Contact forces on a line: energy bounds for AABB and AAABB with masses 4 : 1

Particles on a continuous line, at zero total momentum, have H = Σpᵢ²/2mᵢ − Σgᵢⱼ δ(xᵢ − xⱼ), with ħ = 1, masses m_A = 4 and m_B = 1, and couplings g_AA = 0, g_AB = 1 and g_BB = 2. Like particles are bosons. Bound the bottom E of the spectrum of AABB and AAABB, and test its stability.

Bounds given as decimals are rounded outwards (lower ones down, upper ones up), and decimal values of ε down. Percentages come from the printed numbers.

Pairs. If the kinetic energy is shared out as Σaᵢⱼpᵢⱼ², with pᵢⱼ conjugate to xᵢ − xⱼ, each attractive pair contributes at least −g²/4a. With μ the reduced mass, the naive a = 1/[2μ(N − 1)], for N particles, drops the pairs' overall motion, and Hall and Post's a = (mᵢ + mⱼ)/(2μΣm) does not. Their optimized version also mixes spectators' momenta into each pᵢⱼ (particles are numbered alphabetically). Percentages are gaps to the best upper bound, relative to its size.
For AABB, the attractive pairs AB and BB get a = (5/24, 1/3) and E ≥ 4 × (−6/5) − 3 = −39/5 (92%), or a = (5/16, 1/5) and E ≥ 4 × (−4/5) − 5 = −41/5 (102%). With p₁₃ = (p₁ − p₃)/2 + (3/61)p₂ + (5/122)p₄ and p₃₄ = (p₃ − p₄)/2, the shares can be a = (0.3074, 0.6400), rounded down, and E ≥ −4.816 (19%).
For AAABB, the attractive pairs AB and BB get a = (5/32, 1/4) and E ≥ 6 × (−8/5) − 4 = −68/5 (130%), or a = (25/112, 1/7) and E ≥ 6 × (−28/25) − 7 = −343/25 (132%). With p₁₄ = (p₁ − p₄)/2 + (1/43)(p₂ + p₃ + p₅) and p₄₅ = (p₄ − p₅)/2, the shares can be a = (0.27486, 0.54846), rounded down, and E ≥ −7.281 (23%).

Orderings. Cut space into the orderings of the particles, and split each contact's g into shares y and y′ for the two orderings that meet there. In one ordering, give the particles numbers u that step up by y from left to right. Completing the squares |∂ᵢΨ + 2mᵢuᵢΨ|², with Σmu shifted to 0, absorbs those shares and leaves the energy ε = −2[Σmu² − (Σmu)²/Σm], so E ≥ min ε. One choice is y = g/2. Another is Barta's, 2mᵢuᵢ = −∂ᵢ ln ψ for ψ = exp(−Σκᵢⱼ|xᵢ − xⱼ|) with κ = μg, and then ε is ψ's local energy. Mirror images are counted together.
For AABB, κ = 0 (AA), 4/5 (AB) and 1 (BB).
ordering | ε for y = g/2 | 2mu from ψ | its ε
AABB | −21/5 | −8/5, −8/5, 3/5, 13/5 | −21/5
ABAB | −29/5 | −8/5, −1, 0, 13/5 | −21/5
ABBA | −17 | −8/5, −1, 1, 8/5 | −41/25
BAAB | −1 | −13/5, 0, 0, 13/5 | −169/25
Halving is limited by ABBA, where u = (0, 1/2, 3/2, 2) and E ≥ −2[37/2 − 10²/10] = −17 (319%). Barta's choice is limited by BAAB, and gives E ≥ −169/25 (66%).
For AAABB, κ = 0 (AA), 4/5 (AB) and 1 (BB).
ordering | ε for y = g/2 | 2mu from ψ | its ε
AAABB | −31/7 | −8/5, −8/5, −8/5, 7/5, 17/5 | −193/25
AABAB | −55/7 | −8/5, −8/5, −1/5, 0, 17/5 | −161/25
AABBA | −159/7 | −8/5, −8/5, −1/5, 9/5, 8/5 | −13/5
ABAAB | −47/7 | −8/5, −9/5, 0, 0, 17/5 | −193/25
ABABA | −17 | −8/5, −9/5, 0, 9/5, 8/5 | −97/25
BAAAB | −1 | −17/5, 0, 0, 0, 17/5 | −289/25
Halving is limited by AABBA, where u = (0, 0, 1/2, 3/2, 2) and E ≥ −2[37/2 − 10²/14] = −159/7 (284%). Barta's choice is limited by BAAAB, and gives E ≥ −289/25 (95%).

Best shares. Maximizing min ε, with y + y′ ≥ g at each contact, is a convex problem, whose solution is rounded here. The last column compares its multipliers with the orderings' probabilities in the best one-term trial state, each rounded so that they add up to 1. For AABB:
ordering | y | ε | probability
AABB | 0, 0.5, 1 | −4.200 | 0.352 / 0.333
ABAB | −0.02, 0.5, 1.05 | −4.173 | 0.323 / 0.333
ABBA | −0.05, 1, −0.05 | −4.240 | 0.108 / 0.174
BAAB | 1.02, 0, 1.02 | −4.162 | 0.217 / 0.160
So E ≥ −4.240, and with six decimals in y, E ≥ −4.188 (3.1%, 0.05 s).
For AAABB:
ordering | y | ε | probability
AAABB | 0, 0, 0.74, 1 | −6.272 | 0.231 / 0.195
AABAB | 0, 0.24, 0.26, 1.29 | −6.204 | 0.207 / 0.200
AABBA | 0, 0.23, 1, −0.29 | −6.308 | 0.139 / 0.214
ABAAB | −0.25, 0.76, 0, 1.28 | −6.183 | 0.211 / 0.195
ABABA | −0.28, 0.77, 0.77, −0.28 | −6.214 | 0.075 / 0.105
BAAAB | 1.25, 0, 0, 1.25 | −6.250 | 0.137 / 0.091
So E ≥ −6.308, and with six decimals in y, E ≥ −6.237 (5.4%, 0.03 s).

Upper bounds. The state exp(−Σ c × gap between neighbours) is continuous if each rate c depends only on the two groups that the gap separates, and an ordering then has weight Π1/c, as does its mirror image.
For AABB, ψ has c = 8/5 (A|ABB), 13/5 (B|AAB), 16/5 (AA|BB) and 13/5 (AB|AB), and the weighted mean of its ε gives E ≤ −3.759. Rates (2.3, 2.4, 3.2, 3.2) give −3.999, and a sum of six such terms gives −4.061 (1.4 s).
For AAABB, ψ has c = 8/5 (A|AABB), 17/5 (B|AAAB), 16/5 (AA|ABB), 17/5 (AB|AAB) and 24/5 (BB|AAA), and the weighted mean of its ε gives E ≤ −5.193. Rates (2.8, 3, 4.2, 4.3, 4.4) give −5.830, and a sum of six such terms gives −5.916 (4.3 s).

Result. The same method bounds the fragments, whose energies are the break-up thresholds. For AABB, −4.188 ≤ E ≤ −4.061. The thresholds obey E(ABB) ≥ −2.402, E(AAB) ≥ −1.000, E(BB) + E(AA) ≥ −1.000 and E(AB) + E(AB) ≥ −0.800, so AABB is stable by at least 1.6. For AAABB, −6.237 ≤ E ≤ −5.916. The thresholds obey E(AABB) ≥ −4.188, E(ABB) + E(AA) ≥ −2.402, E(AAAB) ≥ −1.719 and E(AAB) + E(AB) ≥ −1.400, and the rest are no lower than the last, so AAABB is stable by at least 1.7.